Bounds on the spin states of two spin-3/2 ions joined by a ligand at 95°

The cluster has eight orbitals and 10 electrons, with model parameters in eV:
- ions A and B: orbitals d₁, d₂ and d₃ at ε = −7.6; U = 4, J = 0.6
- ligand L: orbitals x and y at ε = −8; U = 4, J = 0.8
Each atom has Σ εᵢnᵢ + U Σ nᵢ↑nᵢ↓, plus Kanamori's (U − 5J/2)nᵢnⱼ − 2J Sᵢ·Sⱼ + J(c†ᵢ↑c†ᵢ↓cⱼ↓cⱼ↑ + h.c.) for each pair of its orbitals. The hopping −t Σσ (c†ᵢσ cⱼσ + h.c.) has t = 0.88 for A(d₁)–L(x); t = −0.88 for B(d₁)–L(x); t = 0.81 for A(d₁)–L(y) and B(d₁)–L(y); t = −0.1 for A(d₁)–B(d₁).

E(S) is this finite model's lowest energy with total spin S, measured from −48.4 eV, the rounded minimum without hopping. Which spin is lowest, and how much of the Hilbert space does a proof need?

Bounds are rounded outwards (lower ones down, upper ones up, after a tiny safety margin that can shift even round values). Differences and percentages come from the printed numbers.

Write n(s) for an atom with n electrons and spin s. The atomic multiplets used below are
- A and B: 2(1) at −13; 2(0) at −11.8; 3(3/2) at −16.2; 3(1/2) at −14.4; 4(1) at −14.2; 4(0) at −13
- L: 2(1) at −14.4; 2(0) at −12.8 and −11.2; 3(1/2) at −16; 4(0) at −16

Sort the states of spin S into classes by the multiplet on each atom, merging classes that differ by a symmetry of the bond pattern. If a state's parts have lengths xₖ, then ⟨H⟩ ≥ Σ fₖxₖ² − 2Σ τₖₗxₖxₗ, where fₖ is class k's atomic energy and τₖₗ, for l < k, is the norm of the hopping between two classes. So this comparison matrix's lowest eigenvalue bounds E(S) from below. H also conserves the parity of the electron count in each of {A(d₁), L(x), L(y), B(d₁)}, A(d₂), A(d₃), B(d₂) and B(d₃), so each parity sector can have its own matrix, and E(S) is at least the least of their bounds. Numerically a lowest state lies in (even, odd, odd, odd, odd) for S = 0 and 3. There the matrix has 13 classes for S = 0 and three classes for S = 3. Hopping within a class lowers f by the amount shown.

class | A L B | f | τ to earlier rows, S = 0 | τ to earlier rows, S = 3 | x² at the bound, S = 3 | true weight
1 | 3(3/2) 4(0) 3(3/2) | 0 | – | – | 0.686 | 0.697
2 | 4(1) 3(1/2) 3(3/2) | 2 | 1.69 to 1, 0.0333 within | 1.69 to 1, 0.100 within | 0.295 | 0.285
3 | 3(1/2) 4(0) 3(1/2) | 3.6 | – | no such state | – | –
4 | 4(1) 3(1/2) 3(1/2) | 3.8 | 0.0943 to 2, 1.69 to 3, 0.0333 within | no such state | – | –
5 | 4(0) 3(1/2) 3(1/2) | 5 | 1.69 to 3, 0.100 to 4, 0.100 within | no such state | – | –
6 | 4(1) 4(0) 2(1) | 5.2 | 0.163 to 1, 1.38 to 2, 0.115 to 3, 0.977 to 4 | no such state | – | –
7 | 4(1) 2(1) 4(1) | 5.6 | 0.977 to 2, 1.38 to 4 | 1.69 to 2 | 0.019 | 0.018
8 | 4(1) 2(1) 4(0) | 6.8 | 1.20 to 4, 1.20 to 5 | no such state | – | –
9 | 4(1) 2(0) 4(1) | 7.2 | 1.38 to 2, 0.977 to 4 | no such state | – | –
10 | 4(0) 4(0) 2(0) | 7.6 | 0.200 to 3, 1.69 to 5 | no such state | – | –
11 | 4(1) 2(0) 4(1) | 8.8 | 1.38 to 2, 0.977 to 4 | no such state | – | –
12 | 4(0) 2(0) 4(0) | 9.6 | 1.69 to 5 | no such state | – | –
13 | 4(0) 2(0) 4(0) | 11.2 | 1.69 to 5 | no such state | – | –

With their entries unrounded, the matrices' lowest eigenvalues are at least −1.3256 and −1.1082. Next, keep all states below a cut in f. Alone they give an upper bound. Keeping their coupling to the rest, whose own block is replaced by floors from its comparison matrix, gives a lower bound. For S = 3 the cuts keep 1, 13, 22 and 28 of 28 states. The last row is a verified diagonalization, and the others took 25 s in all.

method | E(0) | E(1) | E(2) | E(3)
classes by charge alone | ≥ −2.2484 | ≥ −2.2617 | ≥ −1.8839 | ≥ −1.1588
classes by multiplet | ≥ −1.5555 | ≥ −2.6565 | ≥ −2.2059 | ≥ −1.1588
classes by multiplet and parity | ≥ −1.3256 | ≥ −1.7945 | ≥ −1.7067 | ≥ −1.1082
cut at 1 eV | [−1.326, 0.001] | [−1.795, 0.001] | [−1.707, 0.001] | [−1.109, 0.001]
cut at 3 eV | [−1.326, −0.964] | [−1.795, −0.964] | [−1.289, −0.966] | [−1.082, −0.967]
cut at 6 eV | [−1.0651, −1.0057] | [−1.0679, −1.0195] | [−1.0733, −1.0455] | [−1.0812, −1.0811]
cut at 10 eV | [−1.0651, −1.0650] | [−1.0679, −1.0678] | [−1.0733, −1.0732] | [−1.0812, −1.0811]
all states | [−1.06507, −1.06506] | [−1.06781, −1.06780] | [−1.07322, −1.07321] | [−1.08116, −1.08115]

For S = 3 the multiplet bound in the sector shown misses the last row's upper end by 0.02705 eV, or 2.5% of |E(3)|, which measures the gain from hopping. Making the true state's couplings between classes all negative changes nothing, so the slack comes from its parts not attaining the norms and floors. Finer classes needn't help: for S = 1 and 2, splitting the charge classes by multiplet lowers the bound. The ground state is a septet, and the quintet is 7.93 to 7.95 meV higher. Given its upper bound, the rows down to the cut at 6 eV already exclude the other spins shown. Comparing the bounds by multiplet and parity with each other would wrongly favour S = 1. Successive intervals from S = 0 are in the ratio 1 : 1.97 : 2.90, where a Heisenberg coupling gives 1 : 2 : 3 and pure double exchange gives equal ones.

With every hopping scaled, the bound by multiplet and parity and a numerical eigenvector give these brackets.

factor | E(0) | E(1) | E(2) | E(3) | width/|E(3)|
0.25 | [−0.0901, −0.0870] | [−0.0931, −0.0870] | [−0.0934, −0.0870] | [−0.08802, −0.08707] | 1.1%
0.5 | [−0.354, −0.322] | [−0.398, −0.323] | [−0.401, −0.324] | [−0.3311, −0.3250] | 1.9%
1.5 | [−2.769, −1.990] | [−4.610, −1.996] | [−3.535, −2.009] | [−2.082, −2.027] | 2.7%
2 | [−5.076, −3.006] | [−7.824, −3.016] | [−5.541, −3.036] | [−3.147, −3.064] | 2.7%